Is there a complete gap above band 8 of a tetragonal lattice with space group P4₂/mbc?

An atom in the infinite continuum has H = −∇² + V with

V = −3 (cos 2x cos z − cos 2y cos z) + 3 (sin 2x sin y − sin x sin 2y).

The coordinates are the phases bᵢ·r of the cell's reciprocal basis, so ∇² = ∂x² + ∂y² + 0.75∂z², with energies in units of ħ²b₁²/2m. Reciprocal vectors G = (h, j, l) have integer entries, and |G|² = h² + j² + 0.75l². Bound Δ = min E₉(k) − max E₈(k), over the whole Brillouin zone of the primitive cell.

Bounds are rounded outwards (lower ones down, upper ones up), and squared distances are rounded up. Percentages and bounds on Δ come from the printed numbers, unless marked “before rounding” or “by slope”.

Term by term V ≥ −(3×2 + 3×2) = −12, and subdividing the cell proves V ≥ v = −7.45. Treated as separate oscillators (uncertified), the wells give Δ ≈ 2.7.

well at (in units of π) | per primitive cell | V | curvatures κ | quanta √(2κ) | lowest level
(0.86, 0.45, 0) | 8 | −7.44 | 3.54, 11.7, 20.8 | 2.66, 4.84, 6.45 | −0.47

Symmetry and time reversal leave 1/16 of the zone, a polyhedron with corners Γ = (0, 0, 0), Z = (0, 0, 1/2), X = (1/2, 0, 0), R = (1/2, 0, 1/2), M = (1/2, 1/2, 0) and A = (1/2, 1/2, 1/2), where |k|² ≤ 11/16. Plane waves up to a cutoff give upper bounds. On the rest H(k) ≥ d(G) = (|G| − |k|max)² − 7.45. If every d exceeds 0.3, subtracting Σ V|G⟩⟨G|V/(d − 0.3) over them (Schur) gives a lower matrix, whose levels below 0.3 are lower bounds at every k. Where a coarse search puts the edges, the two matrices give:

G² up to | waves | least d | E₈ at Γ | E₉ at Γ
3 | 29 | (√4 − 0.829)² − 7.45 ≈ −6.1 | ≤ 0.669, no lower bound | ≤ 0.751, no lower bound
5.75 | 81 | (√6.75 − 0.829)² − 7.45 ≈ −4.3 | ≤ −0.618, no lower bound | ≤ −0.109, no lower bound
9.75 | 147 | (√10 − 0.829)² − 7.45 ≈ −2.0 | ≤ −0.897, no lower bound | ≤ −0.415, no lower bound
14.75 | 277 | (√15.75 − 0.829)² − 7.45 ≈ 2.4 | [−1.440, −1.190] | [−0.735, −0.450]
20 | 455 | (√20.75 − 0.829)² − 7.45 ≈ 6.4 | [−1.251, −1.221] | [−0.513, −0.492]

With 455 waves, the symmetry points and corners show that Δ ≤ −0.492 + 1.251 = 0.759:

k | levels for V = 0 | lower bands, roughly | E₈ | E₉
Γ | 0, 3/4 (×2), 1 (×4), 7/4 (×8) | −1.80, −1.54, −1.50, −1.50, −1.46, −1.34, −1.22 | [−1.251, −1.221] | [−0.513, −0.492]
Z | 3/16 (×2), 19/16 (×8) | −1.67, −1.66, −1.45, −1.45, −1.45, −1.45, −1.31 | [−1.339, −1.309] | [−0.006, 0.037]
X | 1/4 (×2), 1 (×4), 5/4 (×4) | −1.69, −1.68, −1.49, −1.49, −1.38, −1.37, −1.25 | [−1.294, −1.251] | [−0.385, −0.353]
R | 7/16 (×4), 23/16 (×8) | −1.57, −1.57, −1.56, −1.56, −1.38, −1.38, −1.37 | [−1.408, −1.370] | [0.077, 0.121]
M | 1/2 (×4), 5/4 (×8) | −1.63, −1.61, −1.55, −1.55, −1.34, −1.34, −1.30 | [−1.344, −1.291] | [−0.326, −0.287]
A | 11/16 (×8), 35/16 (×8) | −1.51, −1.51, −1.50, −1.49, −1.44, −1.44, −1.44 | [−1.478, −1.436] | [0.125, 0.180]

In between, use that H(k) − |k|² is affine in k. Cut the domain into eight cells and freeze the eight lowest states of each centre. Their top Ritz value is at least E₈ and convex in k, so the corners prove E₈ ≤ −1.050:

corners (worst 6 cells) | top Ritz value there
Γ, Z, R, (1/4, 1/4, 1/4) | −1.050, −1.228, −1.218, −1.229
(1/4, 1/4, 1/4), X, M, A | −1.236, −1.063, −1.199, −1.288
(1/4, 1/4, 1/4), X, R, A | −1.237, −1.075, −1.278, −1.275
Γ, X, (1/4, 0, 1/4), (1/4, 1/4, 1/4) | −1.105, −1.157, −1.251, −1.214
Γ, X, (1/4, 1/4, 0), (1/4, 1/4, 1/4) | −1.105, −1.157, −1.216, −1.215
(1/4, 1/4, 1/4), Z, R, A | −1.248, −1.122, −1.273, −1.271

For E₉, cut the domain afresh, and in each cell add to the lower matrix a large multiple of the projector on the centre's eight lowest states. That has rank eight, so the least eigenvalue μ is still at most E₉. For any point c, μ − |k − c|² is concave in k, so its least value at the corners bounds the whole cell. With rounded entries this gives E₉ ≥ −0.586:

corners (worst 6 cells) | μ there | c | squared distance to c | least difference
Γ, X, R, (1/4, 1/4, 1/4) | −0.571, −0.441, −0.037, −0.302 | (0.12, 0, 0) | 0.015, 0.145, 0.332, 0.127 | −0.586
Γ, (0, 0, 1/4), (1/4, 0, 1/4), (1/4, 1/4, 1/4) | −0.573, −0.365, −0.332, −0.301 | Γ | 0, 0.047, 0.110, 0.172 | −0.573
Γ, X, M, (1/4, 1/4, 1/4) | −0.521, −0.391, −0.333, −0.356 | (0.16, 0.16, 0) | 0.052, 0.142, 0.232, 0.064 | −0.573
(1/4, 1/4, 1/4), X, R, A | −0.300, −0.506, 0.052, 0.093 | X | 0.172, 0, 0.188, 0.438 | −0.506
(1/4, 1/4, 1/4), X, M, A | −0.305, −0.438, −0.380, 0.031 | (0.5, 0.19, 0) | 0.113, 0.037, 0.097, 0.284 | −0.477
(0, 0, 1/4), Z, (1/4, 0, 1/4), (1/4, 1/4, 1/4) | −0.364, −0.016, −0.332, −0.303 | (0.06, 0.06, 0.25) | 0.008, 0.055, 0.040, 0.073 | −0.376

Conversely, E₈ ≥ −1.251 at Γ and E₉ ≤ −0.492 there too, so Δ ≤ 0.759. The slack is the distance to that, as a share of its size. Now bisect the worst cell repeatedly, each half keeping its parent's bound if that is better. Here the corner values and distances aren't rounded. For comparison, the last column uses only that √(E + 7.45) has slope at most 1 in k, with at least as many cells.

cells | max E₈ ≤ | min E₉ ≥ | Δ ≥ | slack | time | Δ ≥, by slope
3 + 3 | −0.939 | −0.672 | 0.267 | 65% | 0.6 s | −3.870
8 + 8 | −1.050 | −0.585 | 0.465 | 39% | 2.5 s | −2.689
40 + 40 | −1.196 | −0.514 | 0.682 | 10% | 14 s | −1.247
200 + 40 | −1.221 | −0.514 | 0.707 | 6.9% | 24 s | −0.308

So 0.707 ≤ Δ ≤ 0.759, and the gap is complete. Before rounding, the cutoff's uncertainty in the two levels behind the upper bound makes up nearly all of this interval. The cells that could still hold the edges are too spread out to locate them. The oscillator estimate is about 3.6 to 3.8 times the gap.

The same proof at other depths gives:

V scaled by | max E₈ | min E₉ | Δ
0.25 | [1.476, 1.478] | [1.063, 1.091] | [−0.415, −0.385]
0.5 | [0.705, 0.720] | [0.575, 0.606] | [−0.145, −0.099]
0.75 | [−0.216, −0.205] | [0.031, 0.042] | [0.236, 0.258]
1 | [−1.251, −1.221] | [−0.514, −0.492] | [0.707, 0.759]

The gap opens between 0.5 and 0.75 times this depth.